A two-dimensional donor in a disc with a magnetic field and a flux line: local-energy bounds

In effective atomic units, H = ½(−i∇ + A)² − 1/r acts in the 2D continuum region r < 4, with ψ = 0 at r = 4. The vector potential A_φ = 0.05r + (1/3)/r describes a uniform field B = 0.1 and a line of 1/3 flux quanta at the centre. States go as e^(imφ). The wave function is regular at r = 0. Bound E, the second level with m = −1, from both sides. Levels are counted within that sector.

Bounds, including intermediate ones, are rounded outwards (lower ones down, upper ones up). Gaps and shortfalls come from the printed numbers.

Here ½(m/r + A_φ)² = (2/9)/r² − 1/30 + 0.00125r², so the kinetic energy has angular momentum 2/3. The terms −1/30 + 0.00125r² are at least −1/30. Removing the wall at r = 4 lowers every level, to the Coulomb level n = 2/3 + 3/2 = 13/6, so E ≥ −1²/(2·(13/6)²) − 1/30 ≥ −0.1399. A share 0.53 of the kinetic energy holds −1/r above its level n = 7/6, −(18/49)/0.53. The other 0.47 sees the empty cavity, whose second level exceeds 1.332, so E ≥ 0.47·1.332 − (18/49)/0.53 − 1/30 ≥ −0.1005. The tangent 1/r ≤ (2/9)/r² + 9/8 turns the empty cavity's Bessel order 2/3 into 0. That function's second positive zero exceeds 5.52, so E ≥ 5.52²/32 − 9/8 − 1/30 ≥ −0.2062.

Put r = 4x and write the radial function as r^(2/3) f(x). On 0 < x < 1,
  Hf = [−75x f″ − 175f′ − (600 + 80x − 48x³)f]/(2400x).
The boundary condition is f(1) = 0. Any such f with one simple node and a bounded local energy e = Hf/f is the second eigenfunction of H − e, with eigenvalue 0, so E lies between the extremes of e. The node is put at x = 8/19. For e to stay finite, f needs f′(0) = −(24/7)f(0) (the cusp), f″(1) = −(7/3)f′(1) and f″(8/19) = −(133/24)f′(8/19).

The simplest choice is f = 49148288 − 168508416x + 60627554x² + 244641399x³ − 260881666x⁴ + 74972841x⁵ = (1 − x)(8 − 19x)(6143536 − 329118x − 8123227x² + 3945939x³). Then e = (8357426195 − 4471339485x − 1422815512x² − 331472784x³ − 389914896x⁴ + 189405072x⁵)/(14744486400 − 789883200x − 19495744800x² + 9470253600x³), which is least at x = 1 and greatest at x = 0, so 0.4915 ≤ E ≤ 0.5669.

Degree 7 allows:
  f = (1 − x)(8 − 19x)(10864 − 582x − 12559x² + 1129x³ + 6351x⁴ − 2299x⁵) = 86912 − 297984x + 121658x² + 337067x³ − 218296x⁴ − 168418x⁵ + 182742x⁶ − 43681x⁷,
  f′ = −297984 + 243316x + 1011201x² − 873184x³ − 842090x⁴ + 1096452x⁵ − 305767x⁶,
  f″ = 243316 + 2022402x − 2619552x² − 3368360x³ + 5482260x⁴ − 1834602x⁵,
  2400x·Hf = 111008440x − 377796405x² + 141472536x³ + 489701758x⁴ − 478694536x⁵ + 111111831x⁶ + 1111032x⁷ − 4589584x⁸ + 8771616x⁹ − 2096688x¹⁰,
  e = (13876055 − 392865x − 16597483x² + 6129269x³ + 268488x⁴ + 238112x⁵ + 304848x⁶ − 110352x⁷)/(26073600 − 1396800x − 30141600x² + 2709600x³ + 15242400x⁴ − 5517600x⁵).
Expand both polynomials in x^j(1 − x)^(7 − j):
j | numerator | denominator | ratio
0 | 13876055 | 26073600 | 0.5322
1 | 96739520 | 181118400 | 0.5341
2 | 272442482 | 509023200 | 0.5352
3 | 402910804 | 743625600 | 0.5418
4 | 336615359 | 609304800 | 0.5525
5 | 157348540 | 281644800 | 0.5587
6 | 37891392 | 68956800 | 0.5495
7 | 3716072 | 6969600 | 0.5332
The denominators are positive, so f has no other zero and e is a weighted mean of the ratios. Rows 0 and 5, rounded outwards, prove 0.5321 ≤ E ≤ 0.5587. Subdivision sharpens that to 0.5321 ≤ E ≤ 0.5510, with e least at x = 0.

The next level in the sector is Δ ≈ 1.51 higher. Polynomials that share a numerical solution's node, near x = 0.4197, are fitted to flatten e about its energy. Checked exactly, they give:
degree | lower | upper | gap/Δ | seconds
7 | 0.5420 | 0.5463 | 0.0028 | 0.01
9 | 0.544244 | 0.544322 | 5.2e-5 | 0.02
11 | 0.5442826 | 0.5442839 | 8.6e-7 | 0.02

At E ≈ 0.5443 the eigenfunction's series begins 1 − 3.43x + 1.34x² + 4.05x³ − 2.65x⁴ − 1.76x⁵, and f/86912 begins 1 − 3.43x + 1.40x² + 3.88x³ − 2.51x⁴ − 1.94x⁵. The printed f of degree 7 has ⟨r⟩ ≈ 2.112, against 2.116 for the eigenfunction (both uncertified). Its bounds are 0.013 Δ apart, while its mean energy is only 1.1e-5 Δ below E (from unrounded values). With the node held at 8/19, the fit of degree 11 gives only 0.533 ≤ E ≤ 0.550, a gap of 0.011 Δ. The comparison bounds fall short of the best upper bound by 0.45 Δ (free atom), 0.43 Δ (shared kinetic energy) and 0.50 Δ (inverse-square tangent).

Local-energy bounds on the lowest level at five values of m:
m | lower | upper
1 | 0.1356 | 0.1357
0 | −0.6969 | −0.6968
−1 | −0.3578 | −0.3577
−2 | 0.1461 | 0.1462
−3 | 0.5794 | 0.5795
So E lies above the lowest levels of m = 1, 0, −1 and −2, and below every level of m = −3.